Closed walks for free fermions on the infinite diamond lattice

Each site has one fermion mode, and the number of particles is free. Letters name the sites of a cell, subscripts give the cell's coordinates, and H is the sum of h over all translations. Enclose the ground-state energy per cell, e₀, for
  (a) h = (a₀₀₀†b₀₀₀ − 2b₀₀₀†a₁₀₀ − 2b₀₀₀†a₀₁₀ − 2b₀₀₀†a₀₀₁ + h.c.)
  (b) h = (−a₀₀₀†b₀₀₀ − b₀₀₀†a₁₀₀ − b₀₀₀†a₀₁₀ − b₀₀₀†a₀₀₁ + h.c.) − a₀₀₀†a₀₀₀ − b₀₀₀†b₀₀₀

Bounds, including intermediate ones, are rounded outwards (lower ones down, upper ones up). Percentages come from the rounded numbers as printed.

(a) Let T be the one-particle matrix, with traces per cell. Filling its negative levels gives e₀ = (tr T − S)/2, with S = tr |T|. S is bounded through the traces of powers of T, which are sums over closed walks. Here tr T = 0. Applied to each site's unit vector, T, T² and T³ give the nonzero amplitudes (with × marking repeats)
  site a (and b, in another order): {−2 ×3, 1}, {−2 ×6, 4 ×6, 13}, {−44 ×3, −16 ×3, −8 ×6, −2 ×3, 4 ×3, 8 ×9, 25}
Their squared norms add up to tr T² = 2·13 = 26, tr T⁴ = 2·289 = 578 and tr T⁶ = 2·8221 = 16442. By Hölder's inequality, √((tr T²)³/tr T⁴) ≤ S ≤ √(n tr T²) for n sites. That is √(26³/578) ≤ S ≤ √(2·26), or 5.5143 ≤ S ≤ 7.2112.

By the rows' sums of absolute values, every level has a size x between 0 and 7. Sum over the levels a polynomial that is nonnegative there, and whose only odd power is x:
  (x − 3)²(7 − x)(x + 13) = −x⁴ + 118x² − 600x + 819, so S ≤ (−578 + 118·26 + 819·2)/600 = 6.88
  (x² − 8x + 14)²(x² + 16x + 78) = x⁶ − 86x⁴ + 3788x² − 14336x + 15288, so S ≤ (16442 − 86·578 + 3788·26 + 15288·2)/14336 ≤ 6.6824
Finally, e₀ = −S/2.

Hence −3.3412 ≤ e₀ ≤ −2.7571, a gap of 21% of the upper bound's depth below the spectrum's mean (at 0). A grid of wavevectors gives −3.26 (uncertified).

(b) Here tr T = −2. Applied to each site's unit vector, T, T² and T³ give the nonzero amplitudes
  site a (and b): {−1 ×5}, {1 ×12, 2 ×4, 5}, {−13, −10 ×4, −3 ×12, −2 ×12, −1 ×12}
So tr T² = 2·5 = 10, tr T⁴ = 2·53 = 106 and tr T⁶ = 2·737 = 1474. By Hölder's inequality, √(10³/106) ≤ S ≤ √(2·10), or 3.0714 ≤ S ≤ 4.4722.

Now x ≤ 5:
  (x − 2)²(5 − x)(x + 9) = −x⁴ + 57x² − 196x + 180, so S ≤ (−106 + 57·10 + 180·2)/196 = 206/49 ≤ 4.2041
  (x² − 5x + 5)²(x² + 10x + 30) = x⁶ − 35x⁴ + 575x² − 1250x + 750, so S ≤ (1474 − 35·106 + 575·10 + 750·2)/1250 = 4.0112
  x(x − 3)²(5 − x)(11x² + 121x + 384) = −11x⁶ + 518x⁴ − 9531x² + 17280x, so S ≥ (11·1474 − 518·106 + 9531·10)/17280 = 2359/720 ≥ 3.2763
Finally, e₀ = (−2 − S)/2.

Hence −3.0056 ≤ e₀ ≤ −2.6381, a gap of 22% of the upper bound's depth below the spectrum's mean (at −1). A grid of wavevectors gives −2.87.